Ground-state bootstrap of a soft mode with two components

On the whole of ℝ², with ħ = 1, H = ½(p_x² + p_y²) + V and
  V = −(x² + y²) − 0.1(x² + y²)² − 0.5x²y² + 0.1(x² + y²)³ − 0.5x.
Bound the ground energy E₀ on both sides.

Bounds, including derived ones, are rounded outwards (lower ones down, upper ones up). Widths and growth factors come from the printed numbers, and keep two significant digits.

Expanded, V = 0.1x⁶ + 0.3x⁴y² + 0.3x²y⁴ + 0.1y⁶ − 0.1x⁴ − 0.7x²y² − 0.1y⁴ − x² − y² − 0.5x. The ground state is invariant under y → −y. The partial derivatives of V are
  V_x = 0.6x⁵ + 1.2x³y² + 0.6xy⁴ − 0.4x³ − 1.4xy² − 2x − 0.5
  V_y = 0.6x⁴y + 1.2x²y³ + 0.6y⁵ − 1.4x²y − 0.4y³ − 2y
Stationarity, ⟨[H, O]⟩ = 0, gives
  O = xp_x: ⟨p_x²⟩ = 0.6⟨x⁶⟩ + 1.2⟨x⁴y²⟩ + 0.6⟨x²y⁴⟩ − 0.4⟨x⁴⟩ − 1.4⟨x²y²⟩ − 2⟨x²⟩ − 0.5⟨x⟩
  O = yp_y: ⟨p_y²⟩ = 0.6⟨x⁴y²⟩ + 1.2⟨x²y⁴⟩ + 0.6⟨y⁶⟩ − 1.4⟨x²y²⟩ − 0.4⟨y⁴⟩ − 2⟨y²⟩
  O = p_x: 0.6⟨x⁵⟩ + 1.2⟨x³y²⟩ + 0.6⟨xy⁴⟩ − 0.4⟨x³⟩ − 1.4⟨xy²⟩ − 2⟨x⟩ − 0.5 = 0
So E₀ = ⟨ε⟩, with ε = 0.4x⁶ + 1.2x⁴y² + 1.2x²y⁴ + 0.4y⁶ − 0.3x⁴ − 2.1x²y² − 0.3y⁴ − 2x² − 2y² − 0.75x.

Every state has ⟨O†O⟩ ≥ 0, and the ground state also has ⟨O†[H, O]⟩ ≥ 0, as O cannot lower its energy. For O = ∂_x + W, with a polynomial W, these are ⟨P⟩ ≥ 0 and ⟨N⟩ ≥ 0, where
  P = xV_x + W² − W_x, N = ½V_xx − 2WV_x + 0.5|∇W|², and likewise in the other variables.

From below:
  O = ∂_x − 0.74 − 0.72x + 0.43x² + 0.05y² + 0.37x³ + 0.51xy²: P₁ = 0.7369x⁶ + 1.5774x⁴y² + 0.8601x²y⁴ + 0.3182x⁵ + 0.4756x³y² + 0.051xy⁴ − 0.7479x⁴ − 2.0914x²y² + 0.0025y⁴ − 1.1668x³ − 0.8268xy² − 3.228x² − 0.584y² − 0.2944x + 1.2676
  O = ∂_y − 0.26y + 0.08xy + 0.13x²y + 0.44y³: P₂ = 0.6169x⁴y² + 1.3144x²y⁴ + 0.7936y⁶ + 0.0208x³y² + 0.0704xy⁴ − 1.4612x²y² − 0.6288y⁴ − 0.0416xy² − 0.13x² − 3.2524y² − 0.08x + 0.26
  ε − 0.5P₁ − 0.5P₂ = 0.03155x⁶ + 0.10285x⁴y² + 0.11275x²y⁴ + 0.0032y⁶ − 0.1591x⁵ − 0.2482x³y² − 0.0607xy⁴ + 0.07395x⁴ − 0.3237x²y² + 0.01315y⁴ + 0.5834x³ + 0.4342xy² − 0.321x² − 0.0818y² − 0.5628x − 0.7638
This equals −1.19 + Σ vᵀGv, where the positive pivots of G's Gaussian elimination show that it is a sum of squares:
  v = (xy², x³, y², x², x, 1), G = [0.11275, 0.051425, −0.03035, −0.114, −0.178, 0.17; 0.051425, 0.03155, −0.0101, −0.07955, −0.0857, 0.106; −0.03035, −0.0101, 0.02061, 0.01615, 0.0471, −0.043295; −0.114, −0.07955, 0.01615, 0.24535, 0.1857, −0.306; −0.178, −0.0857, 0.0471, 0.1857, 0.291, −0.2814; 0.17, 0.106, −0.043295, −0.306, −0.2814, 0.4262], pivots ≈ 0.11, 0.0081, 0.011, 0.036, 0.0049, 0.0092
  v = (y³, y), G = [0.0032, −0.00373; −0.00373, 0.00479], pivots ≈ 0.0032, 4.4×10⁻⁴
Hence E₀ ≥ −1.19.

From above:
  O = ∂_x + 1.9x − 0.2y² − 0.1xy²: N₃ = 0.12x⁶y² + 0.24x⁴y⁴ + 0.12x²y⁶ + 0.24x⁵y² + 0.48x³y⁴ + 0.24xy⁶ − 2.28x⁶ − 4.64x⁴y² − 2.56x²y⁴ − 0.16x³y² − 0.56xy⁴ + 3.02x⁴ + 6.74x²y² + 0.305y⁴ − 0.82xy² + 7x² − 1.01y² + 1.9x + 0.805
  O = ∂_y + 1.7y + 0.2xy + 0.1x²y: N₄ = −0.12x⁶y² − 0.24x⁴y⁴ − 0.12x²y⁶ − 0.24x⁵y² − 0.48x³y⁴ − 0.24xy⁶ − 1.76x⁴y² − 4x²y⁴ − 2.04y⁶ + 0.56x³y² + 0.16xy⁴ + 0.305x⁴ + 6.98x²y² + 2.86y⁴ + 0.02x³ + 0.84xy² − 0.51x² + 6.22y² + 0.34x + 0.445
  −ε − 0.23N₃ − 0.23N₄ − 0.02V_x = 0.1244x⁶ + 0.272x⁴y² + 0.3088x²y⁴ + 0.0692y⁶ − 0.012x⁵ − 0.116x³y² + 0.08xy⁴ − 0.46475x⁴ − 1.0556x²y² − 0.42795y⁴ + 0.0034x³ + 0.0234xy² + 0.5073x² + 0.8017y² + 0.2748x − 0.2775
This equals −0.5 + Σ vᵀGv:
  v = (xy², x³, y², x², x, 1), G = [0.0688, 0.021, 0.04, −0.035, −0.088, −0.004; 0.021, 0.1244, −0.023, −0.006, −0.27, −0.048; 0.04, −0.023, 0.05205, 0.0002, 0.0157, −0.02915; −0.035, −0.006, 0.0002, 0.07525, 0.0497, −0.07; −0.088, −0.27, 0.0157, 0.0497, 0.6473, 0.1374; −0.004, −0.048, −0.02915, −0.07, 0.1374, 0.2225], pivots ≈ 0.069, 0.12, 0.018, 0.031, 0.017, 0.014
  v = (y³, x²y, y), G = [0.0692, 0.12, −0.24; 0.12, 0.23, −0.44; −0.24, −0.44, 0.86], pivots ≈ 0.069, 0.022, 0.0017
Hence E₀ ≤ 0.5.

Give weight 1 to x and y and weight 3 to each momentum. Both conditions, for all O up to a total weight, and stationarity, for products of two such O, form a semidefinite program in the moments. Its least and greatest ⟨H⟩ bound E₀, and its duals are checked exactly. The width between the bounds is relative to the zero-point energy, E₀ − min V ≈ 2.03.

constraints | free moments | lower | upper | width | seconds
⟨V⟩ with position moments only | 15 | −2.9813 | none | — | 0.02
weight 3, without ⟨O†[H, O]⟩ ≥ 0 | 14 | −1.16 | none | — | 0.03
weight 3 (12 operators) | 19 | −1.16 | 0.29 | 0.71 | 0.05
weight 4 (21 operators) | 34 | −0.981 | −0.64 | 0.17 | 0.1
weight 5 (33 operators) | 52 | −0.9588 | −0.80 | 0.078 | 0.3
weight 6 (51 operators) | 70 | −0.95455 | −0.9462 | 0.0041 | 1
weight 7 (75 operators) | 97 | −0.9543738 | −0.9543674 | 3.2×10⁻⁶ | 3
weight 8 (105 operators) | 130 | −0.95437264 | −0.95437255 | 4.4×10⁻⁸ | 11

Trial states give E₀ ≤ −0.878 (Hartree product) and E₀ ≤ −0.95437242 (44 oscillator states a variable). The bootstrap's upper bound passes the first at weight 6.

With constraints left out at weight 6, each bound's distance from the opposite end of the best interval, [−0.95437264, −0.95437255], grows by the factor in brackets:

restriction | lower | upper
momenta appear in no product | −0.976 (×120) | 0.06 (×120)
no product of two momenta | −0.95474 (×2.1) | −0.896 (×7.1)
no O above weight 3 mixes variables | −0.968 (×77) | −0.53 (×52)
⟨O†O⟩ only without momenta | −1.39 (×2500) | −0.44 (×63)
⟨O†[H, O]⟩ ≥ 0 only to weight 5, stationarity kept | −0.95462 (×1.4) | −0.942 (×1.5)

The same constraints bound other means. The further columns are uncertified.

mean of | certified at weight 6 | a loose optimum at weight 3, without ⟨O†[H, O]⟩ ≥ 0 | Hartree product state
x | [0.914, 0.927] | 0.50 | 0.92
x² | [1.2155, 1.2224] | 1.24 | 1.20
y² | [0.7294, 0.7375] | 1.07 | 0.65
x²y² | [0.7201, 0.7275] | 1.33 | 0.78
x⁴ | [2.448, 2.470] | 1.85 | 2.32
p_x² | [0.9869, 0.9957] | 0.83 | 1.00

O = y − 0.12xy − 0.01x²y − 0.09y³ has zero mean, ⟨O[H, O]⟩ ≤ 0.2612 and ⟨O²⟩ ≥ 0.4199, so E₁ − E₀ ≤ 0.623 (diagonalization gives 0.602). The variance of x is at least 0.356, so the dipole sum rule makes its polarizability at least 4 × 0.356² ≥ 0.506. The harmonic approximation min V + ½Σω, with min V ≈ −2.981 and ω ≈ 1.70, 3.76, gives −0.251, which is provably too high.